Lattice gas on a chain with the infinite-range repulsion 64(1/2)ʳ, altered at short range

Each site of an infinite chain holds at most one classical particle, and every pair at distance r costs V(r) = 64(1/2)ʳ, except that V(1) = 16 and V(2) = 32. Bound the least energy per site, E₀, over all configurations of density θ = 2/9, 3/11, 5/9 or 5/8.

Bounds, including those on the terms of a sum, are rounded outwards (lower ones down, upper ones up). Gaps come from the printed bounds.

Number the particles along the chain. The distance from one to its k-th successor is an integer with mean k/θ. If a potential U is convex, Jensen's inequality says that it costs least when that distance takes only the two nearest integers. Summing over k gives Hubbard's lower bound.

Here V = 16, 32, 8, 4, 2, 1, … is not convex, as its second difference is −40 at r = 2. The greatest convex U below V differs from it in U(2) = 12.

Another bound treats distances below R exactly, by a linear program over the frequencies of R-site windows. The positive tail can be dropped, or kept as a convex potential by extending it linearly inwards. For R = 3 the extension is 16 and 12 at r = 1 and 2, which leaves 0 and 20 for the windows. Hubbard's bound on the convex part is then added to theirs.

At θ = 2/9, k = 1 to 2 cost at least (U(4) + U(5))/2 = 3 and U(9) = 0.125 per particle. Each further 2 in k adds 9 to the distances, and all those terms add at least 0.00611. The sum, times θ, gives E₀ ≥ 0.69580. Particles at ⌊k/θ⌋ repeat 100010000 and have just these distances, at all of which U = V, so they are a ground state, and the same series, rounded up, gives E₀ ≤ 0.69581.

At θ = 3/11, k = 1 to 3 cost at least (U(3) + 2U(4))/3 ≥ 5.3333, (2U(7) + U(8))/3 ≥ 0.4166 and U(11) ≥ 0.0312 per particle. Each further 3 in k adds 11 to the distances, and all those terms add at least 0.0028. The sum, times θ, gives E₀ ≥ 1.5774. Particles at ⌊k/θ⌋ repeat 10010001000 and have just these distances, at all of which U = V, so they are a ground state, and the same series, rounded up, gives E₀ ≤ 1.5775.

At θ = 5/9, k = 1 to 5 cost at least (U(1) + 4U(2))/5 = 12.8, (2U(3) + 3U(4))/5 = 5.6, (3U(5) + 2U(6))/5 = 1.6, (4U(7) + U(8))/5 = 0.45 and U(9) = 0.125 per particle. Each further 5 in k adds 9 to the distances, and all those terms add at least 0.052. The sum, times θ, gives E₀ ≥ 11.459. The most even pattern, 110101010 repeated, has E ≤ 20.349. Repeating 111001100 does better, with E ≤ 13.798. So Hubbard's bound leaves a gap of 17% of that energy. The table gives the lower bounds from windows, with their gaps.

R | tail dropped | tail kept
3 | 8.000 (42%) | 13.682 (0.84%)
6 | 13.222 (4.2%) | 13.737 (0.44%)
8 | 13.611 (1.4%) | 13.793 (0.036%)
10 | 13.763 (0.25%) | 13.793 (0.036%)

So 13.793 ≤ E₀ ≤ 13.798.

At θ = 5/8, k = 1 to 5 cost at least (2U(1) + 3U(2))/5 = 13.6, (4U(3) + U(4))/5 = 7.2, (U(4) + 4U(5))/5 = 2.4, (3U(6) + 2U(7))/5 = 0.8 and U(8) = 0.25 per particle. Each further 5 in k adds 8 to the distances, and all those terms add at least 0.1296. The sum, times θ, gives E₀ ≥ 15.237. The most even pattern, 11011010 repeated, has E ≤ 22.738. Domains that repeat 11100 on 5/8 and 110 on 3/8 of the chain do better, with E ≤ 20.305. So Hubbard's bound leaves a gap of 25%.

R | tail dropped | tail kept
3 | 13.000 (36%) | 20.237 (0.33%)
6 | 19.500 (4.0%) | 20.237 (0.33%)
8 | 20.125 (0.89%) | 20.299 (0.030%)
10 | 20.250 (0.27%) | 20.299 (0.030%)

So 20.299 ≤ E₀ ≤ 20.305.

The linear programs took 0.3 s.